Temple's bound for H₈⁷⁺ as a piece of the square lattice

Nuclei 1–8, each of charge 1, are fixed in the xy plane at (0,0), (0,1), (0,2), (1,2), (2,2), (3,0), (3,1) and (3,2), in units of 1.5. An electron in ℝ³, at distances r₁, …, r₈ from them, has H = −½Δ − 1/r₁ − … − 1/r₈ in atomic units. We enclose its ground energy E from a trial function's mean ⟨H⟩ and variance σ².

Bounds are rounded outwards (lower ones down, upper ones up), and gaps come from the printed numbers. Each basis's ⟨H⟩ and Eckart's numerator are rounded up, and ρ and Eckart's denominator down.

The point group C₂v makes the sites within {1,6}, {2,7}, {3,8} and {4,5} equivalent. The distances, which the sums use unrounded, are
site | to 1 | to 2 | to 3 | to 4 | to 5 | to 6 | to 7 | to 8 | others' charge/distance, summed | ⟨H⟩ in its 1s orbital
1 | 0 | 1.5 | 3 | 3.35 | 4.24 | 4.5 | 4.74 | 5.41 | 2.15 | −2.56
2 | 1.5 | 0 | 1.5 | 2.12 | 3.35 | 4.74 | 4.5 | 4.74 | 2.75 | −3.06
3 | 3 | 1.5 | 0 | 1.5 | 3 | 5.41 | 4.74 | 4.5 | 2.62 | −2.95
4 | 3.35 | 2.12 | 1.5 | 0 | 1.5 | 4.24 | 3.35 | 3 | 2.97 | −3.28

The ground state has no node, so the group leaves it unchanged, and all trial functions below are invariant too. If ρ is at most the next level of that symmetry, then ⟨(H−E)(H−ρ)⟩ ≥ 0, so E ≥ ⟨H⟩ − σ²/(ρ − ⟨H⟩) once ⟨H⟩ < ρ. Birman–Schwinger with N Sturmian shells on each of the 8 sites and a bounded tail certifies these floors under the first three such levels:
N | lowest | second | third | time
2 | −5.78 | −5.67 | −5.56 | 40 ms
4 | −3.93 | −3.55 | −3.25 | 40 ms
6 | −3.66 | −3.14 | −2.79 | 0.2 s
8 | −3.62 | −3.06 | −2.69 | 0.5 s
12 | −3.598 | −3.026 | −2.655 | 5.5 s
So take ρ = −3.03.

As a first trial function u, add up
−e^(−0.2rᵢ²) + e^(−1.5rᵢ²) for i = 1,6;
2e^(−0.2rᵢ²) + 4e^(−1.5rᵢ²) for i = 2,7;
−e^(−0.2rᵢ²) + 5e^(−1.5rᵢ²) for i = 3,8;
2e^(−0.2rᵢ²) + 10e^(−1.5rᵢ²) for i = 4,5.
With T = −½Δ and V = T − H, normalized u has ⟨T⟩ = 0.730, ⟨V⟩ = 4.236, ‖Tu‖² = 1.791, 2⟨Tu,Vu⟩ = 8.326 and ⟨V²⟩ = 19.649. So ⟨H⟩ is in [−3.507, −3.506] and σ² = ‖Hu‖² − ⟨H⟩² ≈ 1.791 − 8.326 + 19.649 − 12.293, from unrounded integrals, is at most 0.822, which gives E ≥ −3.507 − 0.822/0.476 ≥ −5.24.

Now give each site Gaussians with exponents 0.04×2.5ʲ, j = 0–31 for s, 1–10 for p, 1–6 for d and 2–4 for f, and keep their combinations of that symmetry; the interval integrals take 30 s. Temple uses the Ritz vector, and Lehmann's bound is Temple's maximized over the basis, which grows in j or in angular momentum, whichever gives the smaller σ². The split is the percentage of σ² within 0.1 of a site, from 0.1 to 1, and beyond 1 (uncertified).
basis | size | ⟨H⟩ | σ² ≤ | split | Temple | Lehmann | its gap/(−E)
s, j≤3 | 16 | −3.512 | 0.689 | 38/51/11 | −4.95 | −4.84 | 37%
s, j≤6 | 28 | −3.565 | 0.366 | 74/19/7 | −4.25 | −4.19 | 17%
s, j≤10 | 44 | −3.566 | 0.116 | 49/30/21 | −3.79 | −3.77 | 5.7%
sp, j≤10 | 124 | −3.591 | 0.0624 | 89/7/4 | −3.71 | −3.70 | 3.0%
sp, j≤15 | 144 | −3.5917 | 0.0126 | 50/31/19 | −3.615 | −3.612 | 0.57%
spd, j≤15 | 216 | −3.5927 | 0.00624 | 95/3/2 | −3.604 | −3.604 | 0.31%
spd, j≤20 | 236 | −3.59277 | 0.000928 | 65/18/17 | −3.5945 | −3.5943 | 0.043%
spd, j≤25 | 256 | −3.592773 | 0.000405 | 19/41/40 | −3.59350 | −3.59335 | 0.016%
spdf, j≤25 | 304 | −3.592810 | 0.000120 | 56/24/20 | −3.59303 | −3.59299 | 0.0050%
spdf, j≤31 | 328 | −3.5928101 | 6.26×10⁻⁵ | 16/46/38 | −3.592922 | −3.592890 | 0.0022%
In the last row Temple's bound is 6.26×10⁻⁵/0.563 ≈ 0.00011 under ⟨H⟩, and beats the Sturmian floor −3.598.

Raising the top exponent from 37253 to 3.6×10⁶ divides σ² by 6.7 and lifts Temple's bound by 0.0095, while the unrounded ⟨H⟩ moves by 6×10⁻⁹. A missing cusp costs variance in proportion to (charge × ψ)² at the site. The best ψ has |ψ| = 0.049 at {1,6}, |ψ| = 0.20 at {2,7}, |ψ| = 0.23 at {3,8} and |ψ| = 0.47 at {4,5}, which, counting every site, predicts shares of 1%, 12%, 17% and 70% (rounded to total 100%); within 0.1 of the sites, the row spd, j≤15 has 1%, 13%, 17% and 69%.

Leaving out some of the 328 functions moves the two unrounded bounds as follows:
left out | ⟨H⟩ rises by | Lehmann falls by
j>10 | 5.5×10⁻⁶ | 0.095
exponents up to 0.1 | 2.7×10⁻⁶ | 1.7×10⁻⁵
p | 0.00044 | 0.0089
d | 0.00042 | 0.0056
f | 3.7×10⁻⁵ | 0.00036
those on {1,6} | 0.00029 | 0.00062
those on {2,7} | 0.0052 | 0.0045
those on {3,8} | 0.0058 | 0.034
those on {4,5} | 0.045 | 0.048

The second level's floor from N = 2, −5.67, is under E itself and can't serve as ρ. With ρ = −3.55 from N = 4, Temple's last gap would be 0.0015 in place of 0.00011. Ignoring symmetry, ρ couldn't exceed the first excited level, about −3.344 (uncertified), which would widen the gap at least 2.2-fold. Lehmann's method with two levels under ρ = −2.66 gives E ≥ −3.592858. Its floor for the second level of this symmetry, with the second Ritz value, puts that level in [−3.01771, −3.01756], which is [0.57510, 0.57530] above E. By Eckart's inequality, at most (⟨H⟩ − E)/(ρ − E) ≤ 4.8×10⁻⁵/0.562 ≤ 8.6×10⁻⁵ of the last Ritz vector's squared norm lies outside the true state. Altogether −3.592858 ≤ E ≤ −3.5928101.